10 repelling beads joined by 11 springs into two beads bridged by strands of 2, 4 and 5 springs

Classical beads a to j move in a plane. Each of the springs ab, af, bc, bj, cd, de, dg, ef, gh, hi, ij has the energy r²/2, and each of the 45 pairs of beads adds 1/r³, r being their distance. Springs can cross. Enclose the lowest energy E₀.

Bounds are rounded outwards (lower ones down, upper ones up), the best c down, and energies in other dimensions up. Unless stated otherwise, gaps come from the printed bounds.

For any w > 0, 1/r³ ≥ m(w) − wr²/2 with m = (5/2)(w/3)^(3/5), and equality at w = 3/r⁵. Giving each pair a weight w leaves Σ m(w) plus a quadratic form in the positions, with the matrix Ω = L − L(w), where L is the springs' graph Laplacian and L(w) that of the weights. So Ω ⪰ 0 proves E₀ ≥ Σ m(w).

Equal weights. The degrees are 2, 3, 2, 3, 2, 2, 2, 2, 2, 2, and det(λ − L) = λ(λ⁴ − 10λ³ + 34λ² − 45λ + 19)(λ⁵ − 12λ⁴ + 52λ³ − 99λ² + 79λ − 20). Its lowest nonzero root, 0.463899, must cover the eigenvalue 10w of L(w), so w = 0.04638 (rounded down) and E₀ ≥ 9.21.

Paths. There are 11, 14, 14, 6 pairs at graph distances D = 1, 2, 3, 4. Try w = c/D⁵. By Cauchy–Schwarz a pair's r² is at most D times the sum of r² along a shortest path, so it loads each spring there by c/D⁴, shared equally among such paths. The loads, divided by c, are
bj dg: 1 + 3/16 + 5/81 + 3/256 = 1.2609
bc cd: 1 + 3/16 + (9/2)/81 + 1/256 = 1.247
ab de: 1 + 3/16 + (7/2)/81 + 3/256 = 1.2424
gh ij: 1 + 2/16 + 4/81 + 2/256 = 1.1822
hi: 1 + 2/16 + 3/81 + 2/256 = 1.1698
af ef: 1 + 2/16 + (5/2)/81 + 2/256 = 1.1637
Loads up to 1 keep Ω ⪰ 0, so c ≈ 0.7931. The unrounded c gives m ≈ 1.1253, 0.1407, 0.0417, 0.0176 and E₀ ≥ 15.03. Testing Ω directly allows c = 0.8489, for 15.66.

Free weights. E is convex in the Gram matrix of the beads, so its minimum in 9 dimensions is easy to find, and its unrounded distances give the best w, here rounded down.
pairs | D | r | w | m | r in 2D
ab de | 1 | 1.344 | 0.683 | 1.0288 | 1.36
af ef | 1 | 1.316 | 0.76 | 1.0969 | 1.33
bc cd | 1 | 1.345 | 0.682 | 1.0279 | 1.31
bj dg | 1 | 1.345 | 0.681 | 1.0270 | 1.36
gh ij | 1 | 1.316 | 0.759 | 1.0960 | 1.33
hi | 1 | 1.313 | 0.769 | 1.1046 | 1.33
ac ce | 2 | 2.094 | 0.0745 | 0.2722 | 1.90
ae | 2 | 2.264 | 0.0503 | 0.2151 | 2.35
aj eg | 2 | 2.493 | 0.0311 | 0.1612 | 2.71
bd | 2 | 2.322 | 0.0444 | 0.1996 | 2.60
bf df | 2 | 2.325 | 0.0441 | 0.1988 | 2.37
bi dh | 2 | 2.413 | 0.0366 | 0.1777 | 2.42
cg cj | 2 | 2.186 | 0.06 | 0.2391 | 1.95
gi hj | 2 | 2.356 | 0.0413 | 0.1911 | 2.42
ad be | 3 | 2.658 | 0.0226 | 0.1331 | 2.82
ai eh | 3 | 3.496 | 0.00574 | 0.0585 | 3.73
bg dj | 3 | 2.926 | 0.0139 | 0.0994 | 3.14
bh di | 3 | 2.978 | 0.0128 | 0.0946 | 3.05
cf | 3 | 2.405 | 0.0373 | 0.1798 | 2.11
ch ci | 3 | 2.710 | 0.0205 | 0.1255 | 2.30
fg fj | 3 | 3.428 | 0.00633 | 0.0620 | 3.65
gj | 3 | 2.908 | 0.0144 | 0.1016 | 3.08
ag ej | 4 | 3.578 | 0.00511 | 0.0545 | 3.82
ah ei | 4 | 3.898 | 0.00333 | 0.0422 | 4.12
fh fi | 4 | 4.117 | 0.00253 | 0.0358 | 4.37
Ω has the diagonal 0.364, 0.78, 0.289, 0.78, 0.364, 0.337, 0.388, 0.349, 0.349, 0.388, and exact elimination finds only the positive pivots 0.364, 0.504, 0.146, 0.193, 0.190, 0.0006, 0.06, 0.005, 0.003. So E₀ ≥ 16.24. Weights of 14 digits (<0.01 s) give 16.25, and with the best of 150 descents in 2D,
16.25 ≤ E₀ ≤ 16.37.

Relative to the upper bound, the gap is 44% with equal weights, 8.2% with paths, 4.3% with the best c and 0.73% with free weights. The relaxed optimum spans 3 dimensions (numerically), with Σx² = 18.7, 10.3, 1.96 along its principal axes. The trial has Σx² = 21.3, 11.8. Of the gap, from unrounded values, 6.1% is the quadratic form Ω, and the tangents lose 93.9%, led by the rows of ch (19.2%), cg (17.4%) and ac (15.1%). The best energies found in 1D (37.84) and in 3D (16.26) obey the same bound.